Error bounds on the C6–C7 π bond order in 1H-azepine

1H-Azepine, C₆H₇N, is the planar ring NH–CH–CH–CH–CH–CH–CH, numbered 1 to 7 in that order. The ring atoms lie on a circle in the yz plane, with z pointing from its centre to N1 and numbers increasing from +z towards +y, and outside bonds are radial. Its bonds, and their symmetric copies, are N1–C2 = 1.39, C2–C3 = 1.35, C3–C4 = 1.48, C4–C5 = 1.35, N–H = 1.01 and C–H = 1.09 Å. Ĥ is the Coulomb Hamiltonian of 8 π electrons (42 more are frozen) in 7 orbitals: π₁² π₂² π₃² π₄² of Hartree–Fock (RHF) in cc-pVDZ, and the 3 virtual π combinations closest to the STO-3G space. Its rounded integrals define a finite-basis problem, not the continuum one. Energies are in mEh, with totals counted from E(RHF) = −285.686 Eh. The Fock levels are π₁ −548 (53% on N1), π₂ −412 (32% each on C4 and C5), π₃ −385 (26% each on C3 and C6), π₄ −237 (20% on N1), π₅ 181 (21% each on C2 and C7), π₆ 365 (25% each on C2 and C7) and π₇ 421 (29% each on C4 and C5). Percentages are uncertified weights of orbitals on atoms and, below, of vectors in excitations i → a of the RHF determinant (only the largest are listed).

ψ is the lowest of 254 ¹A₁ states (in C₂v), and A is the C6–C7 π bond order, ½(u†v + v†u) summed over spin, for their atomic p_x orbitals u and v, averaged over its C₂v images. Operators are projected on these states. Atomic orbitals are the valence STO-3G functions, projected on the active orbitals and Löwdin-orthogonalized. Enclose ⟨A⟩ in ψ from the means E, a and standard deviations σ, Δ of Ĥ, A in trial states φ: configuration interaction truncated by excitation rank. A sharp floor under the second level may be used. Bounds are rounded outwards. Widths are taken from the printed bounds; other table entries, intermediate steps and diagnostics use unrounded values.

As an exception, ratios quoted in the text come from the printed numbers. Bounds on sin θ are rounded up, and the worst-case cos θ down.

The one-electron matrix of A has the rounded eigenvalues −0.25 (×2), 0 (×3), 0.25 (×2). Filling the unrounded ones from either end with 4 pairs gives A₋ = −1 ≤ A ≤ A₊ = 1. Shell by shell, RHF gives 2×0.0924 (π₁) + 2×0.0011 (π₂) + 2×0.2395 (π₃) + 2×0.1214 (π₄) ≈ 0.909. The determinant's Δ² = 2×0.0751² (π₂ → π₆) + 2×0.0439² (π₃ → π₅) + 2×0.0368² (π₄ → π₆) + 2×0.0320² (π₁ → π₆) + 2×0.0269² (π₃ → π₇) ≈ 0.146², and its σ² = 244² is 13% π₃ π₄ → π₅ π₆, 12% π₂ π₄ → π₅ π₇ and 6.5% π₁ π₃ → π₅ π₆. The second ¹A₁ level (65% π₄² → π₅²), rounded down, is β = 201. A verified Cholesky factorization of Ĥ − β plus a rank-one term proves that only ψ lies below it (this step needs the whole matrix, and is not timed below).

Write ψ = φ cos θ + χ sin θ, with χ ⊥ φ. Any admixture of levels above β adds to the spread of φ's energy, so (Temple, Eckart) tan θ ≤ σ/(β − E), which for CISD is 81.42/(201 + 72.2): at worst, sin θ = 0.286 and cos θ = 0.9582. If B ⪰ 0 has mean b in φ, Cauchy–Schwarz gives ⟨B⟩ ≥ ⟨ψ|B|φ⟩²/b ≥ (b cos θ − Δ sin θ)²/b for a positive bracket (Weinhold). Here a = 0.861 and Δ = 0.2518. For B = A + 1 the bracket is 1.861×0.9582 − 0.2518×0.286 = 1.711, so ⟨A⟩ ≥ −1 + 1.711²/1.861 ≈ 0.57. For B = 1 − A the bracket is 0.139×0.9582 − 0.2518×0.286 = 0.061, so ⟨A⟩ ≤ 1 − 0.061²/0.139 ≈ 0.98.

The same steps for each trial state, with the milliseconds taken to find it, give:
φ | dimension | ms | E | σ | a | Δ | sin θ ≤ | lower | upper
RHF | 1 | <0.1 | 0.0 | 244 | 0.909 | 0.146 | 0.772 | −0.37 | A₊
CISD | 49 | 0.4 | −72.2 | 81.4 | 0.861 | 0.252 | 0.286 | 0.57 | 0.98
CISDT | 130 | 1 | −72.7 | 78.3 | 0.860 | 0.253 | 0.275 | 0.58 | 0.97
CISDTQ | 218 | 3 | −76.8 | 13.2 | 0.851 | 0.270 | 0.0476 | 0.821 | 0.877
CISDTQ5 | 247 | 4 | −76.8 | 11.9 | 0.851 | 0.270 | 0.0430 | 0.824 | 0.874

The RHF value, 0.9091, is first excluded by CISDTQ, and CISDTQ5 proves that correlation in this space lowers ⟨A⟩ by 0.035 to 0.086. The width at CISDTQ5 is 86% of 0.0580, the distance from RHF's 0.9091 to the uncertified true 0.8511.

Diagonalization (uncertified) gives E₀ = −76.86 and ⟨A⟩ = 0.8511, and locates the slack. For some of the trial states, the table compares the bound on sin θ that an exact E₀ would allow with the true value, and then shows what the error χ is made of and how much it changes ⟨A⟩:
φ | E − E₀ | Eckart's √((E − E₀)/(β − E₀)) | true sin θ | χ | unsigned cosine of χ and (A − a)φ | linear term, sin 2θ ⟨χ, Aφ⟩ | ⟨A⟩ − a
CISD | 4.6 | 0.13 | 0.061 | 79% quadruples | 0.19 | −0.0059 | −0.010
CISDT | 4.2 | 0.13 | 0.058 | 88% quadruples | 0.19 | −0.0054 | −0.0091
CISDTQ | 0.078 | 0.017 | 0.0060 | 71% 6-fold excitations | 0.070 | −0.00023 | −0.00029
CISDTQ5 | 0.060 | 0.015 | 0.0051 | 97% 6-fold excitations | 0.063 | −0.00017 | −0.00022

At CISDT, the bound on sin θ is 4.7 times the truth: it allows for an error only 278 above E₀, while the root-mean-square excitation is 1360. For CISDT, (A − a)φ is 67% doubles and χ mainly quadruples, and taking the two as parallel overstates the linear term 5.3-fold.

With CISDTQ5's sin θ ≤ 0.0430, the same quantity at some other places (* averaged over equivalent places) is bounded too:
place | range | RHF | a | Δ | lower | upper
N1–C2* | [−0.71, 0.71] | 0.324 | 0.321 | 0.296 | 0.293 | 0.347
C3–C4* | [−1, 1] | 0.24 | 0.231 | 0.341 | 0.199 | 0.262
C4–C5 | [−1, 1] | 0.935 | 0.869 | 0.395 | 0.832 | 0.902

This proves the order C3–C4 < N1–C2 < {C6–C7, C4–C5}.